A ground-state mean from energy bounds: a compass model in a field on a triangle

Each site has a spin ½ with Pauli matrices X, Y, Z, and a string is a product of these. Enclose ⟨O⟩ in any ground state, for
  (a) H = −X₁X₂ − Z₁Z₃ − Y₂Y₃ − Z₁ − Z₂ − Z₃
    O = Z₁Z₃
  (b) H = −3Z₁Z₂ − 3X₁X₃ − 3Y₂Y₃ − X₁ − X₂ − X₃ − Z₁ − Z₂ − Z₃
    O = Z₁ + Z₂ + Z₃

Bounds are rounded outwards (lower ones down, upper ones up). Percentages come from the rounded numbers as printed.

(a) For an upper bound, take the state (unnormalized, with Z = 1 on ↑):
  6|↑↑↑⟩ − |↑↓↓⟩ + |↓↓↑⟩ on sites 1, 2 and 3, with ⟨Z₁⟩ = ⟨Z₃⟩ = 18/19, ⟨Z₂⟩ = ⟨Z₁Z₃⟩ = 17/19, ⟨X₁X₂⟩ = ⟨Y₂Y₃⟩ = 6/19
This gives ⟨H⟩ = −6/19 − 17/19 − 6/19 − 18/19 − 17/19 − 18/19 = −82/19 ≤ −4.3157.

If K = H + λO has ⟨K⟩ ≥ L in every state, then in a ground state λ⟨O⟩ is at least L minus the trial energy.

For λ = 1/2, K = −X₁X₂ − (1/2)Z₁Z₃ − Y₂Y₃ − Z₁ − Z₂ − Z₃. On any set of mutually anticommuting strings P, Σ⟨P⟩² ≤ 1, because the operator Σ⟨P⟩P has the mean Σ⟨P⟩² and squares to that same number. These inequalities can be added with weights. The weighted sets
  2 × {X₁X₂, Z₁}
  1 × {X₁X₂, Z₁Z₃, Y₂Y₃}
  2 × {X₁X₂, Y₂Y₃, Z₂}
  2 × {Y₂Y₃, Z₃}
add up to 5⟨X₁X₂⟩² + ⟨Z₁Z₃⟩² + 5⟨Y₂Y₃⟩² + 2⟨Z₁⟩² + 2⟨Z₂⟩² + 2⟨Z₃⟩² ≤ 7. By Cauchy–Schwarz, with each squared coupling divided by its coefficient in that sum,
  ⟨K⟩² ≤ 7·(1/5 + (1/4)/1 + 1/5 + 1/2 + 1/2 + 1/2) = 301/20,
so ⟨O⟩ ≥ (−√(301/20) + 82/19)/(1/2) ≥ 0.872.

For λ = −1/2, K = −X₁X₂ − (3/2)Z₁Z₃ − Y₂Y₃ − Z₁ − Z₂ − Z₃. The weighted sets
  2 × {X₁X₂, Z₁}
  3 × {X₁X₂, Z₁Z₃, Y₂Y₃}
  2 × {X₁X₂, Y₂Y₃, Z₂}
  2 × {Y₂Y₃, Z₃}
add up to 7⟨X₁X₂⟩² + 3⟨Z₁Z₃⟩² + 7⟨Y₂Y₃⟩² + 2⟨Z₁⟩² + 2⟨Z₂⟩² + 2⟨Z₃⟩² ≤ 9. By Cauchy–Schwarz,
  ⟨K⟩² ≤ 9·(1/7 + (9/4)/3 + 1/7 + 1/2 + 1/2 + 1/2) = 639/28,
so ⟨O⟩ ≤ (√(639/28) − 82/19)/(1/2) ≤ 0.923.

Hence 0.872 ≤ ⟨O⟩ ≤ 0.923, which is 2.6% of [−1, 1]. Numerically (uncertified) ⟨O⟩ ≈ 0.905.

(b) For an upper bound, take the state:
  6|↑↑↑⟩ + 4|↑↑↓⟩ + 2|↑↓↑⟩ − |↑↓↓⟩ + 2|↓↑↑⟩ + 2|↓↑↓⟩ + |↓↓↑⟩ on sites 1, 2 and 3, with ⟨X₁⟩ = 2/3, ⟨Z₁⟩ = 8/11, ⟨X₂⟩ = 10/33, ⟨Z₂⟩ = 9/11, ⟨X₃⟩ = 26/33, ⟨Z₃⟩ = 4/11, ⟨X₁X₃⟩ = 19/33, ⟨Z₁Z₂⟩ = 20/33, ⟨Y₂Y₃⟩ = 16/33
This gives ⟨H⟩ = −3·(20/33) − 3·(19/33) − 3·(16/33) − 2/3 − 10/33 − 26/33 − 8/11 − 9/11 − 4/11 = −26/3 ≤ −8.6666.

For λ = 1, K = −3Z₁Z₂ − 3X₁X₃ − 3Y₂Y₃ − X₁ − X₂ − X₃. The weighted sets
  2 × {Z₁Z₂, X₁}
  7 × {Z₁Z₂, X₁X₃, Y₂Y₃}
  2 × {Z₁Z₂, Y₂Y₃, X₂}
  2 × {Y₂Y₃, X₃}
add up to 11⟨Z₁Z₂⟩² + 7⟨X₁X₃⟩² + 11⟨Y₂Y₃⟩² + 2⟨X₁⟩² + 2⟨X₂⟩² + 2⟨X₃⟩² ≤ 13. By Cauchy–Schwarz,
  ⟨K⟩² ≤ 13·(9/11 + 9/7 + 9/11 + 1/2 + 1/2 + 1/2) = 8853/154,
so ⟨O⟩ ≥ (−√(8853/154) + 26/3) ≥ 1.084.

For λ = −2, K = −3Z₁Z₂ − 3X₁X₃ − 3Y₂Y₃ − X₁ − X₂ − X₃ − 3Z₁ − 3Z₂ − 3Z₃. The weighted sets
  2 × {X₁, Z₁}
  1 × {X₁X₃, Z₁}
  3 × {Z₁Z₂, X₁X₃, Y₂Y₃}
  1 × {X₁X₃, Y₂Y₃, Z₃}
  3 × {Y₂Y₃, X₂, Z₂}
  2 × {Y₂Y₃, X₃, Z₃}
add up to 3⟨Z₁Z₂⟩² + 5⟨X₁X₃⟩² + 9⟨Y₂Y₃⟩² + 2⟨X₁⟩² + 3⟨X₂⟩² + 2⟨X₃⟩² + 3⟨Z₁⟩² + 3⟨Z₂⟩² + 3⟨Z₃⟩² ≤ 12. By Cauchy–Schwarz,
  ⟨K⟩² ≤ 12·(9/3 + 9/5 + 9/9 + 1/2 + 1/3 + 1/2 + 9/3 + 9/3 + 9/3) = 968/5,
so ⟨O⟩ ≤ (√(968/5) − 26/3)/2 ≤ 2.624.

Hence 1.084 ≤ ⟨O⟩ ≤ 2.624, which is 26% of [−3, 3]. Numerically ⟨O⟩ ≈ 1.870.